Spin conditions in density-matrix bounds: H₃SiNH⁻ with Si–H2 at 3.1 Å, (4e, 4o)

The model geometry is Cs, with these bond lengths in Å: Si–N 1.67; N–H1 1.02; Si–H2, Si–H4 1.55; Si–H3 1.52. Angles: H3–Si–N 110°, H2–Si–N 122°, H1–N–Si 114°. Dihedrals: H2–Si–N–H1 −62°, H3–Si–N–H1 180°. From there Si–H2 is set to 3.1 Å, the pieces moving rigidly. H is the Coulomb Hamiltonian of 4 electrons in the 4 natural orbitals of a CASSCF/def2-SVP solution, averaged equally over triplet and singlet, with 11 inner orbitals kept full. This finite model is defined by its integrals in double precision, and its lower bounds say nothing about the continuum.

Orbitals (main atomic weights):
1: σ(Si–H4); H4 1s 59%, Si 3p 26%
2: σ(Si–H2); H2 1s 65%, Si 3p 17%
3: σ*(Si–H2); H2 1s 34%, Si 3p 34%
4: σ*(Si–H4); Si 3p 35%, H4 1s 34%, non-valence 12%

The determinant Φ with occupations |2110⟩ and unpaired spins up lies at −345.3976 hartree. E is H's lowest triplet eigenvalue, in millihartree (mEh) from there, and −E will be called the correlation energy. How much does each way of imposing the spin tighten the lower bound, and can the bounds order the triplet and the singlet of this H?

Energy bounds are rounded outwards (lower ones down, upper ones up). The gaps and percentages that follow come from the printed numbers, and are rounded up where marked ≤.

⟨H⟩ is linear in the one- and two-electron density matrices (the moments), so its minimum under conditions that every state obeys is a lower bound, here certified in interval arithmetic. The minimizing moments are called the optimum. With annihilators a, occupations n = a†a and their total N, ⟨B†B⟩ ≥ 0 for any linear combination B of monomials aa (D), a†a† (Q) or a†a (G). For aaa (T1) or a†aa (T2), the three-electron terms cancel in ⟨B†B + BB†⟩ ≥ 0. T2′ is ⟨B†B + CC†⟩ ≥ 0, where C is of type a†aa and B adds single annihilators to it.

Full CI (15 triplet functions) gives a state Ψ with the leading weights |2110⟩ 0.990, |0112⟩ 0.0075, |0121⟩ 0.00088, |1102⟩ 0.00046, |0211⟩ 0.00045, |1012⟩ 0.00025 and occupations 1.982, 1.000, 1.000, 0.018. Ψ proves E ≤ −13.305 and is numerically exact, so a lower bound's gap to that is its own slack. The lowest singlet (led by |2200⟩ 0.869, |2020⟩ 0.120) is at most −60.591 and the lowest quintet (led by |1111⟩ 1.00) is at most 555.9.

With only ⟨X(N − 4)⟩ = 0, for X = 1 or a†a, every spin is admitted, so the singlet caps the bound at −60.591. ⟨X(S_z − 1)⟩ = 0 admits every S ≥ 1. ⟨S²⟩ = 2 on spin-averaged moments admits mixtures, such as 2/3 singlet and 1/3 quintet (2/3×0 + 1/3×6 = 2). Those trial states give 2/3×(−60.591) + 1/3×555.9 ≈ 144.9, which is above E, so this mixture does no harm. One can also fix ⟨S²⟩ together with any S_z of the triplet. In the top component, S_z = 1, which is Ψ's and has 3 ↑ and 1 ↓ electrons, ⟨S₋S₊⟩ = 2 − 1×2 = 0, so ⟨XS₊⟩ = 0 as well.

Lower bounds on E, with gaps over the correlation energy:
imposed | moments | DQG | DQG+T1 | DQG+T1+T2′ | seconds | ⟨S²⟩ at DQG
no spin | 86 | −60.8 (357%) | −60.6 (355%) | −60.6 (355%) | 0.05/0.07/0.1 | 0.00
S², averaged | 86 | −13.952 (4.9%) | −13.322 (0.13%) | −13.306 (≤ 0.0076%) | 0.04/0.06/0.2 | 2.00
S_z = 1 alone | 198 | −13.306 (≤ 0.0076%) | −13.306 (≤ 0.0076%) | −13.306 (≤ 0.0076%) | 0.09/0.1/0.4 | 2.00
S², S_z = 0 | 198 | −13.838 (4.0%) | −13.306 (≤ 0.0076%) | −13.306 (≤ 0.0076%) | 0.1/0.1/0.3 | 2.00
S², S_z = 1, S₊ | 198 | −13.306 (≤ 0.0076%) | −13.306 (≤ 0.0076%) | −13.306 (≤ 0.0076%) | 0.06/0.07/0.2 | 2.00

The top component closes 99.8% of the averaged DQG gap. In a true triplet, the projection theorem gives that component's n↑, n↓ = n/2 ± 1/2 ⟨s·S⟩ for an orbital with occupation n and spin s. At the DQG optima (uncertified):
orbital | n↑, n↓ in Ψ | top component | averaged n | averaged ⟨s·S⟩ | implied n↑, n↓
1 | 0.991, 0.990 | 0.991, 0.990 | 1.979 | 0.009 | 0.994, 0.985
2 | 1.000, 0.001 | 1.000, 0.001 | 1.012 | 0.991 | 1.002, 0.011
3 | 0.999, 0.001 | 0.999, 0.001 | 0.989 | 0.992 | 0.991, −0.002
4 | 0.010, 0.008 | 0.010, 0.008 | 0.020 | 0.008 | 0.014, 0.006
No triplet has n₂↑ = 1.002 or n₃↓ = −0.002.

With averaged moments, the DQG optimum violates T1, for example on orbitals 1 [σ(Si–H4)], 2 [σ(Si–H2)] and 4 [σ*(Si–H4)]. For B = a₄↑a₂↓a₁↑ (braces are anticommutators), {B†, B} = n₁↑n₂↓n₄↑ + (1−n₁↑)(1−n₂↓)(1−n₄↑) = 1 − n₁↑ − n₂↓ − n₄↑ + n₁↑n₂↓ + n₁↑n₄↑ + n₂↓n₄↑ has the rounded mean 0.000 in the averaged Ψ, but −0.002 in that optimum.

With averaged moments, the DQG optimum violates T2, for example on orbitals 1 [σ(Si–H4)] and 3 [σ*(Si–H2)]. For B = a†₁↓a₃↓a₁↑, {B†, B} = n₁↑(1−n₁↓)n₃↓ + (1−n₁↑)n₁↓(1−n₃↓) = n₁↓ − n₁↑n₁↓ + n₁↑n₃↓ − n₁↓n₃↓ has the rounded mean 0.000 in the averaged Ψ, but −0.002 in that optimum.

The singlet is bounded with averaged moments and ⟨S²⟩ = 0. With the top component's bounds and the two trial energies, that encloses its height above the triplet.
conditions | singlet ≥ | at least | at most
DQG | −60.783 | −60.783 − (−13.305) = −47.478 | −60.591 − (−13.306) = −47.285
DQG+T1 | −60.597 | −60.597 − (−13.305) = −47.292 | −60.591 − (−13.306) = −47.285
DQG+T1+T2′ | −60.592 | −60.592 − (−13.305) = −47.287 | −60.591 − (−13.306) = −47.285
DQG proves that the singlet is the lower of the two in these orbitals, and the last rung pins the splitting to a width of 0.002, or 0.0042% of the trial energies' difference.